Quantum free energy of an octic well at T = 1/4

With ħ and Boltzmann's constant 1, H = p²/2 + V on the whole line, and V = (1/4)x⁸ − x². Bound F = −T ln Z, where Z = tr e^(−H/T).

Bounds are rounded outwards (lower ones down, upper ones up), and the gaps between them come from the printed numbers, unless stated otherwise.

Take a Gaussian state centred at 0 with variances 2/7 in x and 7/8 in p. By Wick, ⟨x⁸⟩ = 240/343 and ⟨x²⟩ = 2/7, so ⟨H⟩ = 7/16 + 60/343 − 2/7 = 1793/5488. The variances' product is (n + ½)² = 1/4, and that Bose occupation n gives the entropy S = (n + 1)ln(n + 1) − n ln n = 0. Any state has ⟨H⟩ − TS ≥ F (Gibbs–Bogoliubov), so F ≤ 0.3268.

Oscillator states |n⟩ of frequency 7/4 have ⟨H⟩ ≈ 0.11662n⁴ + 0.23324n³ + 0.58309n² + 0.77004n + 0.32671, whose lowest values are 0.327, 2.030, 7.931, 23.628, 57.518. By Peierls's inequality their Boltzmann factors sum to at most Z, so all those with n ≤ 39 together give F ≤ 0.3265.

From below, V = (817/4096)x² − 250563/262144 + P with P = ((1/4)x⁴ + (17/32)x² + 867/1024)(x² − 17/16)² ≥ 0. Dropping P lowers every level, and leaves a harmonic well with floor −0.95582 and ω² = 817/2048. The floor plus T ln(2 sinh(ω/2T)), about −0.95582 + 0.29497, gives F ≥ −0.6609.

Golden–Thompson, tr e^(A+B) ≤ tr e^A e^B, puts F above its classical value: Z ≤ √(T/2π) ∫e^(−V/T). The first factor is 0.19947, and interval arithmetic puts the integral at most 17.322, so F ≥ −0.3100. Keeping ω²x²/2 with the kinetic energy, for ω = 2/3, Mehler's kernel gives Z ≤ √(ω/(2π sinh(ω/T))) ∫exp((κx² − V)/T) with κ = ω²/2 − Tω tanh(ω/2T) ≈ 0.07721. The first factor is 0.12172, and with κ unrounded the integral is at most 22.45, so F ≥ −0.2514.

Jensen's inequality for paths about their centroid (Feynman–Hibbs) smears V with variance 1/(12T) = 1/3 into (1/4)x⁸ + (7/3)x⁶ + (35/6)x⁴ + (26/9)x² − 1/108. The same formula then bounds Z from below, with an integral of at least 0.4941, so F ≤ 0.5793. Binding paths to their centroid with frequency ω = 13/7 (Feynman–Kleinert) cuts the variance to v = (T/ω²)(u coth u − 1) ≈ 0.1970656, where u = ω/2T, and adds T ln(sinh u/u) − ω²v/2 ≈ 0.087252. The potential is then about 0.25x⁸ + 1.379x⁶ + 2.039x⁴ − 0.1964x² − 0.07022. Unrounded, it gives an integral of at least 1.472, so F ≤ 0.3064.

Another split, picked for its gap in a larger basis, is V = (19/8)x² − 243/64 + P with P = ((1/4)x⁴ + (3/4)x² + 27/16)(x² − 3/2)². Now keep P, and let Π project on the harmonic well's lowest states. The levels of ΠHΠ bound F from above. Replacing P by the smaller PΠ(ΠPΠ)⁻¹ΠP (Bazley–Fox) bounds it from below, and changes only finitely many harmonic levels, so the rest sum exactly. Gaps are relative to the estimated mean energy above V's minimum, Δ ≈ 0.932.
states | F ≥ | F ≤ | gap/Δ | time
2 | 0.019 | 0.387 | 39% | <0.01 s
4 | 0.031 | 0.278 | 27% | <0.01 s
6 | 0.125 | 0.189 | 6.9% | <0.01 s
8 | 0.160 | 0.189 | 3.1% | <0.01 s
12 | 0.1635 | 0.1694 | 0.63% | <0.01 s
16 | 0.1668 | 0.1685 | 0.18% | <0.01 s
24 | 0.16733 | 0.16747 | 0.015% | <0.01 s
With 16 states the first levels lie in [0.169, 0.172], [1.299, 1.305], [3.58, 3.61], [6.54, 6.60], [9.99, 10.25]. With the first split, 12 states would leave an unrounded gap of 62% of Δ.

These are the bounds on F over a range of temperatures, with each simple method's parameters chosen anew.
T | harmonic: F ≥ | classical: F ≥ | Mehler: F ≥ | 24 states | Gaussian: F ≤ | Peierls: F ≤ | Hibbs: F ≤ | Kleinert: F ≤
1 | −1.247 | −0.437 | −0.373 | [−0.136, −0.134] | 0.171 | 0.112 | −0.064 | −0.085
1/2 | −0.797 | −0.260 | −0.199 | [0.120, 0.121] | 0.313 | 0.309 | 0.277 | 0.217
1/4 | −0.661 | −0.310 | −0.252 | [0.167, 0.168] | 0.327 | 0.327 | 0.580 | 0.307
1/8 | −0.630 | −0.432 | −0.372 | [0.170, 0.171] | 0.327 | 0.327 | 5.035 | 0.324
1/16 | −0.628 | −0.545 | −0.474 | [0.170, 0.171] | 0.327 | 0.327 | 81.997 | 0.327